When does the well r³/(1 + r)⁶ first bind in the s wave? Pointwise and averaged bounds

Take H = −∇² − g v(r) (ħ = 1, mass ½) in the continuum in three dimensions, with v(r) = r³/(1 + r)⁶. Bound states with ℓ = 0 appear at g = g₁, g₂, …. Write the radial function at zero energy as f/r, and bound g₁ by iterating from f₀ = 1. Compare the start 1 − 1/(1 + r), and the case of v multiplied by 1/(1 + r)².

Bounds are rounded outwards (lower ones down, upper ones up), and Temple's parameter ρ is rounded down. Errors and gaps come from the printed numbers.

Let h = Gf be the bounded solution of −h″ = v f with h(0) = 0. G has a positive kernel and eigenvalues 1/gⱼ, so g₁ lies between the extremes of f/Gf for any positive f (Collatz–Wielandt). Put fₙ₊₁ = Gfₙ and y = 1 + r.

v f₀ = 1/y³ − 3/y⁴ + 3/y⁵ − 1/y⁶
f₁ = 1/5 − 1/(2y) + 1/(2y²) − 1/(4y³) + 1/(20y⁴)
f₀/f₁ has its minimum 1/(1/5) = 5 at r = ∞, and diverges at r = 0. Indeed f₀ − 5f₁ = z(10 − 10z + 5z² − z³)/4 ≥ 0, with z = 1/y.
v f₁ = 1/(5y³) − 11/(10y⁴) + 13/(5y⁵) − 69/(20y⁶) + 14/(5y⁷) − 7/(5y⁸) + 2/(5y⁹) − 1/(20y¹⁰)
f₂ = 55/2016 − 1/(10y) + 11/(60y²) − 13/(60y³) + 69/(400y⁴) − 7/(75y⁵) + 1/(30y⁶) − 1/(140y⁷) + 1/(1440y⁸)
f₁/f₂ has its minimum (1/5)/(55/2016) = 2016/275 ≈ 7.3309 at r = ∞, and has its maximum, from the slopes, (1/20)/(1/225) = 45/4 = 11.25 at r = 0.
v f₂ = 55/(2016y³) − 611/(3360y⁴) + 633/(1120y⁵) − 11027/(10080y⁶) + 589/(400y⁷) − 1733/(1200y⁸) + 419/(400y⁹) − 1567/(2800y¹⁰) + 10859/(50400y¹¹) − 191/(3360y¹²) + 31/(3360y¹³) − 1/(1440y¹⁴)
f₃ = 1072769/324324000 − 55/(4032y) + 611/(20160y²) − 211/(4480y³) + 11027/(201600y⁴) − 589/(12000y⁵) + 1733/(50400y⁶) − 419/(22400y⁷) + 1567/(201600y⁸) − 10859/(4536000y⁹) + 191/(369600y¹⁰) − 31/(443520y¹¹) + 1/(224640y¹²)
f₂/f₃ has its minimum (55/2016)/(1072769/324324000) = 8848125/1072769 ≈ 8.2479 at r = ∞, and has its maximum, from the slopes, (1/225)/(70079/144144000) = 640640/70079 ≈ 9.1417 at r = 0. Then f₄ is found in the same way, but not written out.

G is symmetric, so aᵢ₊ⱼ = ∫₀^∞ v fᵢ fⱼ dr depends only on i + j, and each aₖ/aₖ₊₁ is a Rayleigh quotient above g₁.
a₀ = 1/2 − 1 + 3/4 − 1/5 = 1/20 = 0.05
a₁ = 1/10 − 11/30 + 13/20 − 69/100 + 7/15 − 1/5 + 1/20 − 1/180 = 1/225 ≈ 0.004444444, a₀/a₁ = 45/4 = 11.25
a₂ = 70079/144144000 ≈ 0.0004861735, a₁/a₂ = 640640/70079 ≈ 9.141683
a₃ ≈ 0.000055213532, a₂/a₃ = 10722087/1217681 ≈ 8.805333
a₄ ≈ 6.3261395×10⁻⁶, a₃/a₄ ≈ 8.727840

Temple's inequality needs a number ρ ≤ g₂. Here Tr G = ∫ r v dr = 1/5 = 0.2, so g₁ ≤ a₁/a₂ ≤ 9.142 gives g₂ ≥ 1/(1/5 − 1/9.142) ≥ 11. Likewise Tr G² = 367/25200 ≈ 0.014563 gives g₂ ≥ 19.6. With ρ = 19.6, g₁ ≥ (ρaₖ₊₁ − aₖ)/(ρaₖ₊₂ − aₖ₊₁) if the numerator is positive, and k = 0 gives about 0.0371111/0.00508456. The row for fₙ gives the extremes of fₙ₋₁/fₙ, and then Temple's lower and Rayleigh's upper bound from the unrounded moments up to a₂ₙ, each pair with its relative gap.

iterate | least ratio | greatest | gap/g₁ | Temple | Rayleigh | gap/g₁
f₁ | 5.00 | none | open | 7.29 | 9.15 | 21%
f₂ | 7.33 | 11.25 | 45% | 8.665 | 8.728 | 0.72%
f₃ | 8.24 | 9.15 | 10% | 8.6983 | 8.7027 | 0.051%
f₄ | 8.56 | 8.81 | 2.9% | 8.70046 | 8.70079 | 0.0038%

A validated node count gives 8.700630 < g₁ < 8.700631, and g₂ ≈ 31.54. Measured from the middle of that interval, the last step divided the least ratio's error by 3.3 and Rayleigh's by 13. Knowing g₂ ≥ 31.5 would raise Temple's bound at f₂ to 8.6981, and cut its error from 0.41% to 0.029%.

Starting instead from f₀ = 1 − 1/(1 + r):
v f₀ = 1/y³ − 4/y⁴ + 6/y⁵ − 4/y⁶ + 1/y⁷
f₁ = 1/6 − 1/(2y) + 2/(3y²) − 1/(2y³) + 1/(5y⁴) − 1/(30y⁵)
f₀/f₁ has its minimum 1/(1/6) = 6 at r = ∞, and has its maximum, from the slopes, 1/(1/30) = 30 at r = 0. Indeed f₀ − 6f₁ = z(1 − z)(10 − 10z + 5z² − z³)/5 ≥ 0, with z = 1/y.
v f₁ = 1/(6y³) − 1/y⁴ + 8/(3y⁵) − 25/(6y⁶) + 21/(5y⁷) − 14/(5y⁸) + 6/(5y⁹) − 3/(10y¹⁰) + 1/(30y¹¹)
f₂ = 1627/75600 − 1/(12y) + 1/(6y²) − 2/(9y³) + 5/(24y⁴) − 7/(50y⁵) + 1/(15y⁶) − 3/(140y⁷) + 1/(240y⁸) − 1/(2700y⁹)
f₁/f₂ has its minimum (1/6)/(1627/75600) = 12600/1627 ≈ 7.7443 at r = ∞, and has its maximum, from the slopes, (1/30)/(1/300) = 10 at r = 0.
a₀ = 1/2 − 5/3 + 5/2 − 2 + 5/6 − 1/7 = 1/42 ≈ 0.02380952
a₁ = 1/12 − 7/18 + 11/12 − 41/30 + 251/180 − 1 + 1/2 − 1/6 + 1/30 − 1/330 = 1/396 ≈ 0.002525253, a₀/a₁ = 66/7 ≈ 9.428571
a₂ = 92387/324324000 ≈ 0.0002848602, a₁/a₂ = 819000/92387 ≈ 8.864884
So a₁/a₂ gives g₁ ≤ 8.87, an error of 1.9% instead of 5.2%, and f₁/f₂ lies between 7.74 and 10.00, a gap of 26% instead of 45%.

For v multiplied by 1/(1 + r)², from f₀ = 1:
v f₀ = 1/y⁵ − 3/y⁶ + 3/y⁷ − 1/y⁸
f₁ = 1/105 − 1/(12y³) + 3/(20y⁴) − 1/(10y⁵) + 1/(42y⁶)
f₀/f₁ has its minimum 1/(1/105) = 105 at r = ∞, and diverges at r = 0.
v f₁ = 1/(105y⁵) − 1/(35y⁶) + 1/(35y⁷) − 13/(140y⁸) + 2/(5y⁹) − 4/(5y¹⁰) + 6/(7y¹¹) − 73/(140y¹²) + 6/(35y¹³) − 1/(42y¹⁴)
f₂ = 857/12612600 − 1/(1260y³) + 1/(700y⁴) − 1/(1050y⁵) + 13/(5880y⁶) − 1/(140y⁷) + 1/(90y⁸) − 1/(105y⁹) + 73/(15400y¹⁰) − 1/(770y¹¹) + 1/(6552y¹²)
f₁/f₂ has its minimum (1/105)/(857/12612600) = 120120/857 ≈ 140.16 at r = ∞, and has its maximum, from the slopes, (1/140)/(127/3153150) = 45045/254 ≈ 177.34 at r = 0.
a₀ = 1/4 − 3/5 + 1/2 − 1/7 = 1/140 ≈ 0.007142857
a₁ = 1/420 − 1/175 + 1/210 − 13/980 + 1/20 − 4/45 + 3/35 − 73/1540 + 1/70 − 1/546 = 127/3153150 ≈ 0.00004027718, a₀/a₁ = 45045/254 ≈ 177.3425
a₂ ≈ 2.5933076×10⁻⁷, a₁/a₂ = 137830560/887443 ≈ 155.3120
a₃ ≈ 1.6989226×10⁻⁹, a₂/a₃ ≈ 152.6442
a₄ ≈ 1.1162525×10⁻¹¹, a₃/a₄ ≈ 152.1988
Tr G = 1/105 ≈ 0.0095238 and g₁ ≤ a₁/a₂ ≤ 155.4 allow ρ = 323. Temple's quotient at f₂ is about (2.89421×10⁻⁷)/(1.90657×10⁻⁹), so the moments give 151.80 ≤ g₁ ≤ 152.199, while f₁/f₂ lies between 140 and 178. These gaps are 0.26% and 25% of the node count's g₁ ≈ 152.1.